Certifying the spin gap of cyclooctatetraene in the Pariser–Parr–Pople model

The molecule is C₈H₈, with the SMILES C1=CC=CC=CC=C1. Its eight carbons, numbered in that order, have one π orbital each, and the eight bonds are 1–2–…–8 and 1–8. The Hamiltonian is H = −t Σ hᵢⱼ + U Σ nᵢ↑nᵢ↓ + Σ Vᵢⱼ(nᵢ − 1)(nⱼ − 1), where hᵢⱼ = Σσ (c†ᵢσ cⱼσ + h.c.) hops along a bond. Here t = 2.4 eV and U = 11.26 eV. The geometry is idealized as flat, with bonds of 1.4 Å and regular rings. The last sum has each pair of atoms once. At r Å apart, Vᵢⱼ is Ohno's form U/√(1 + (Ur/14.4)²) rounded to 0.01 eV, which at the shortest distances gives 7.59 eV at 1.40 Å, 4.99 eV at 2.59 Å and 3.98 eV at 3.38 Å.

For eight π electrons in this finite lattice model, E(S) is the lowest energy with total spin S. Which spin lies lowest, and by how much?

Bounds are rounded outwards (lower ones down, upper ones up). Gaps and percentages come from the rounded numbers.

The Hückel levels are ±4.800, ±3.394 (twice) and 0 (twice) eV, so eight free electrons leave an open shell, with two in the two orbitals at 0 eV. That level is spanned by |1⟩ − |3⟩ + |5⟩ − |7⟩ and |2⟩ − |4⟩ + |6⟩ − |8⟩, which share no atom. Atoms 1, 3, 5 and 7 form one sublattice, against four in the other, so Ovchinnikov's rule suggests S = 0. The table has the first four of the five possible spins.

S | multiplets | free electrons | E(S) ≤ (numerical eigenvector)
0 | 1,764 | −23.18 | −16.778
1 | 2,352 | −23.18 | −16.326
2 | 720 | −16.39 | −11.519
3 | 63 | −9.60 | −6.128

The trial states suggest Δ = E(1) − E(0) ≈ 0.452 eV, but a positive lower bound on Δ needs a lower bound on E(1) above −16.778 eV. We minimize ⟨H⟩ over moments for which ⟨A†B⟩ is a positive semidefinite matrix, and verify the dual solution in interval arithmetic. The sector enters as ⟨A†Z⟩ = 0 for Z = Σnᵢ − 8 and the total Sᶻ − S and S⁺, which annihilate a multiplet's top state. Moments are averaged over particle–hole conjugation and the 16 permutations of the atoms that preserve H. Rung 0 draws A and B from 1, cᵢσ, nᵢ, nᵢ↑nᵢ↓, cᵢ↑cᵢ↓ and the spins Sᵢ, and each later rung adds a family, all together with adjoints, spin-rotated images and i ↔ j.

rung | added | moments | seconds | E(0) ≥ | E(1) ≥ | Δ ≥ | Δ ≤
0 | – | 19 and 30 | 0.1 | −23.177 | −23.177 | −6.399 | 6.851
1 | nᵢ↓cᵢ↑ on the 8 atoms | 23 and 38 | 0.1 | −20.611 | −20.046 | −3.268 | 4.285
2 | c†c and cc on all 28 pairs (the D, Q and G conditions) | 77 and 160 | 0.7 | −17.084 | −16.533 | 0.245 | 0.758
3 | Sᶻᵢcⱼ↑ + S⁻ᵢcⱼ↓ on the 8 bonds | 85 and 176 | 0.7 | −17.080 | −16.533 | 0.245 | 0.754
4 | nᵢcⱼ↑ on the 8 bonds | 98 and 203 | 0.8 | −17.061 | −16.529 | 0.249 | 0.735
5 | c†ⱼ↓cᵢ↑cᵢ↓ on the 8 bonds | 116 and 240 | 1 | −17.044 | −16.527 | 0.251 | 0.718
6 | Sᶻᵢcₖ↑ + S⁻ᵢcₖ↓ on the 8 pairs i, k two bonds apart | 138 and 288 | 1.4 | −17.027 | −16.520 | 0.258 | 0.701
7 | the spin-½ parts of c†cc, one factor per atom, on the 8 connected triples | 228 and 478 | 6.3 | −16.949 | −16.473 | 0.305 | 0.623

Rung 2 is the first to prove Δ > 0, and the last bracket is 70% as wide as the expected gap. For the other spins, rung 0 without the condition on S⁺ gives E(S) ≥ −16.389 eV for all S ≥ 2. So the ground state is a singlet, as the sublattice count suggested, and these bounds put every other spin at least 0.305 eV higher. Here the sectors are small enough for verified Cholesky factorizations of H − E. With the numerical eigenvectors they give −16.7781 ≤ E(0) ≤ −16.7780 eV and −16.3264 ≤ E(1) ≤ −16.3263 eV, so 0.4516 ≤ Δ ≤ 0.4518 eV. The differences of each rung's two lower bounds, 0.565, 0.551, 0.547, 0.532, 0.517, 0.507 and 0.476 eV from rung 1 on, are only estimates. At rung 7, a rotation-invariant mixture with only ⟨S²⟩ ≥ 2 has 228 moments and gives E(1) ≥ −16.654 eV, a loss of 0.181 eV. Keeping Sᶻ = 1 but dropping the condition on S⁺ gives −16.473 eV, with no loss at these digits.

Some uncertified moments at rung 7, beside the symmetry-averaged trial states', are:

moment | S = 0, optimum | S = 0, trial | S = 1, optimum | S = 1, trial
⟨Sᶻ₁⟩ | 0.000 | 0.000 | 0.125 | 0.125
⟨h₁₂⟩ | 1.135 | 1.138 | 1.140 | 1.145
electrons per orbital at −4.800 | 1.963 | 1.965 | 1.967 | 1.972
electrons per orbital at −3.394 | 1.924 | 1.927 | 1.928 | 1.933
electrons per orbital at 0.000 | 1.000 | 1.000 | 1.000 | 1.000
electrons per orbital at 3.394 | 0.076 | 0.074 | 0.072 | 0.067

For the plain Hubbard model on the same graph, in units of t, the first rungs give these lower bounds on Δ.

model | E(0) ≤ | E(1) ≤ | difference | rung 1 | rung 2 | rung 3 | rung 4 | rung 5 | rung 6 | rung 7
Hubbard, U = 1t | −7.952 | −7.901 | 0.051 | −0.034 | 0.035 | 0.035 | 0.035 | 0.039 | 0.041 | 0.044
Hubbard, U = 2t | −6.568 | −6.409 | 0.159 | −0.124 | 0.090 | 0.091 | 0.091 | 0.104 | 0.110 | 0.129
Hubbard, U = 4t | −4.603 | −4.299 | 0.304 | −0.305 | 0.089 | 0.097 | 0.100 | 0.140 | 0.152 | 0.201